Free energy of the Ising antiferromagnet in a field on a two-dimensional net with coordination 4 and 6

The infinite net has sites A, B, C and D in each cell (x,y). The bonds are A–B, A–B(−1,0), A–C, A–C(0,−1), B–C, B–C(0,−1), B–D, B–D(0,−1), C–D, C–D(−1,0) and their translates, where a bare letter means cell 0. Each site has a spin + or −, and δᵢⱼ is 1 for equal spins and 0 otherwise, while uᵢ is 1 for + and 0 for −. The Boltzmann weight has a factor (3/5)^δᵢⱼ for each bond and (4/3)^uᵢ for each site. Up to a shift of the energy's zero, that is H = −ΣJσᵢσⱼ − hΣσᵢ with βJ = −0.255 and βh = 0.144. Z sums these weights on a box of N sites with free boundaries. Bound p = lim (ln Z)/N, which is −βf per site.

Bounds are rounded outwards (lower ones down, upper ones up). Gaps and percentages come from the printed numbers.

Give the states +, − independent probabilities (4/7, 3/7) on A and D; (1/2, 1/2) on B and C. By Gibbs–Bogoliubov, p is at least any state's entropy plus its mean log weight, here 0.68803 + (5/4) ln(3/5) + (15/28) ln(4/3), so p ≥ 0.2036.

Order the sites by y, then x, then letter, and write the weight as a product of one factor W per site, which depends on that site and on a few earlier ones, its shield. Summing over the last site turns its W into a number R(shield), and so on backwards, so each site multiplies Z by between min R and max R. Moving a positive factor from some sites in one W to their translates in another leaves p unchanged, and can make R more even. Each site is numbered 0, and its shield 1, 2, … is the first k of its list, but always includes those before the semicolon, with which it interacts.
A: B(−1,0), C(0,−1); D(−1,0), D(0,−1), C(1,−1), D(1,−1), C(−1,0), C(2,−1), D(2,−1), C(−2,0)
B: A, D(0,−1), C(0,−1); D(−1,0), C(1,−1), D(1,−1), C(−1,0), C(2,−1), D(2,−1), C(3,−1)
C: B, A, D(−1,0); C(−1,0), C(1,−1), D(1,−1), C(2,−1), C(−2,0), D(−2,0), D(2,−1)
D: C, B; C(1,−1), D(1,−1), C(2,−1), C(−1,0), D(−1,0), D(2,−1), C(3,−1), C(−2,0)

With nothing moved, only the sites that interact with site 0 matter.
A: W = (3/5)^(δ₀₁ + δ₀₂) · (4/3)^u₀, so R(++) = 12/25 + 1 = 37/25, R(+−) = R(−+) = 4/5 + 3/5 = 7/5, R(−−) = 4/3 + 9/25 = 127/75.
B: W = (3/5)^(δ₀₁ + δ₀₂ + δ₀₃) · (4/3)^u₀, so R(+++) = 36/125 + 1 = 161/125, R(++−) = R(+−+) = R(−++) = 12/25 + 3/5 = 27/25, R(+−−) = R(−+−) = R(−−+) = 4/5 + 9/25 = 29/25, R(−−−) = 4/3 + 27/125 = 581/375.
C: W = (3/5)^(δ₀₁ + δ₀₂ + δ₀₃) · (4/3)^u₀, so R(+++) = 36/125 + 1 = 161/125, R(++−) = R(+−+) = R(−++) = 12/25 + 3/5 = 27/25, R(+−−) = R(−+−) = R(−−+) = 4/5 + 9/25 = 29/25, R(−−−) = 4/3 + 27/125 = 581/375.
D: W = (3/5)^(δ₀₁ + δ₀₂) · (4/3)^u₀, so R(++) = 12/25 + 1 = 37/25, R(+−) = R(−+) = 4/5 + 3/5 = 7/5, R(−−) = 4/3 + 9/25 = 127/75.
Hence 7/5 × 27/25 × 27/25 × 7/5 ≤ e^(4p) ≤ 127/75 × 581/375 × 581/375 × 127/75, and 0.206 ≤ p ≤ 0.483.

At k = 2, move factors from 1,3 of B to 0,2 of A; 2,3 of B to 0,1 of D; 1,2 of C to 0,1 of B; 1,2 of D to 0,1 of C; 1 of A to 0 of B; 2 of A to 0 of C; 2 of D to 0 of B and 1 of D to 0 of C.
A: W = (3/5)^(δ₀₁ + δ₀₂) · (4/3)^u₀ · (11/10)^δ₀₂ · (13/12)^u₁ · (16/15)^u₂, so R(++) = 0.610 + 1.156 = 1.766, R(+−) = 0.867 + 0.715 = 1.582, R(−+) = 0.939 + 0.640 = 1.579, R(−−) = 1.333 + 0.396 = 1.729.
B: W = (3/5)^(δ₀₁ + δ₀₂ + δ₀₃) · (4/3)^u₀ · (10/11)^δ₁₃ · (7/8)^δ₂₃ · (5/4)^δ₀₁ · (12/13)^(2u₀), so R(+++) = 1.039, R(++−) = 1.111, R(+−+) = 0.465 + 0.545 = 1.010, R(+−−) = 1.061, R(−++) = 1.014, R(−+−) = 1.029, R(−−+) = 0.682 + 0.450 = 1.132, R(−−−) = 1.118.
C: W = (3/5)^(δ₀₁ + δ₀₂ + δ₀₃) · (4/3)^u₀ · (4/5)^δ₁₂ · (10/9)^δ₀₁ · (15/16)^u₀ · (16/17)^u₀, so R(+++) = 1.026, R(++−) = 0.3765 + 0.4800 = 0.8565, R(+−+) = 1.071, R(+−−) = 0.784 + 0.360 = 1.144, R(−++) = 1.090, R(−+−) = 1.106, R(−−+) = 0.8847, R(−−−) = 1.133.
D: W = (3/5)^(δ₀₁ + δ₀₂) · (4/3)^u₀ · (8/7)^δ₀₁ · (9/10)^δ₁₂ · (13/12)^u₂ · (17/16)^u₁, so R(++) = 0.568 + 1.036 = 1.604, R(+−) = 0.971 + 0.638 = 1.609, R(−+) = 0.867 + 0.743 = 1.610, R(−−) = 1.200 + 0.370 = 1.570.
Hence, rounding outwards, 1.578 × 1.010 × 0.8564 × 1.570 ≤ e^(4p) ≤ 1.766 × 1.132 × 1.145 × 1.610, and 0.190 ≤ p ≤ 0.327.

Next, arbitrary moved factors are optimized for each side separately, the lower one by a local search. The upper bound is then the Markov entropy decomposition, which replaces the entropy per site by that of a site given its shield. Gaps are relative to Δ = p − 0.1985, the gain over uniformly random states, which is 0.0738 at the midpoint of the best bounds.
k | shield states | p ≥ | p ≤ | gap/Δ | time
2 | 24 | 0.235 | 0.303 | 92% | 0.2 s
3 | 32 | 0.239 | 0.300 | 83% | 0.2 s
4 | 64 | 0.257 | 0.286 | 39% | 0.2 s
5 | 128 | 0.2693 | 0.2751 | 7.9% | 0.3 s
6 | 256 | 0.2708 | 0.2737 | 3.9% | 0.4 s
7 | 512 | 0.2716 | 0.2729 | 1.8% | 0.6 s
8 | 1,024 | 0.27209 | 0.27242 | 0.45% | 2 s
9 | 2,048 | 0.27218 | 0.27234 | 0.22% | 8 s
10 | 4,096 | 0.272208 | 0.272305 | 0.13% | 44 s

The Bethe approximation, 0.2833, lies 15% of Δ above the best upper bound. At k = 7, the upper bound is 0.483 with nothing moved, 0.3982 with one-site factors, 0.2739 with pairs, 0.2732 with triples and 0.2729 with four-site factors, as with all factors.

The local distribution that attains the k = 10 upper bound has, uncertified, ⟨δᵢⱼ⟩ = 0.399 and ⟨uᵢ⟩ = 0.530, against 0.500 and 0.536 in the product state. With the weight (4/3)^(uᵢ) changed to w^(uᵢ), the bounds on p are these.
w | product state ≥ | k = 7 ≥ | k = 7 ≤
11/10 | 0.102 | 0.1716 | 0.1729
6/5 | 0.147 | 0.2164 | 0.2177
5/4 | 0.169 | 0.2376 | 0.2389
4/3 | 0.203 | 0.2716 | 0.2729
3/2 | 0.267 | 0.3348 | 0.3360
5/3 | 0.326 | 0.3925 | 0.3937
5/2 | 0.563 | 0.62536 | 0.62632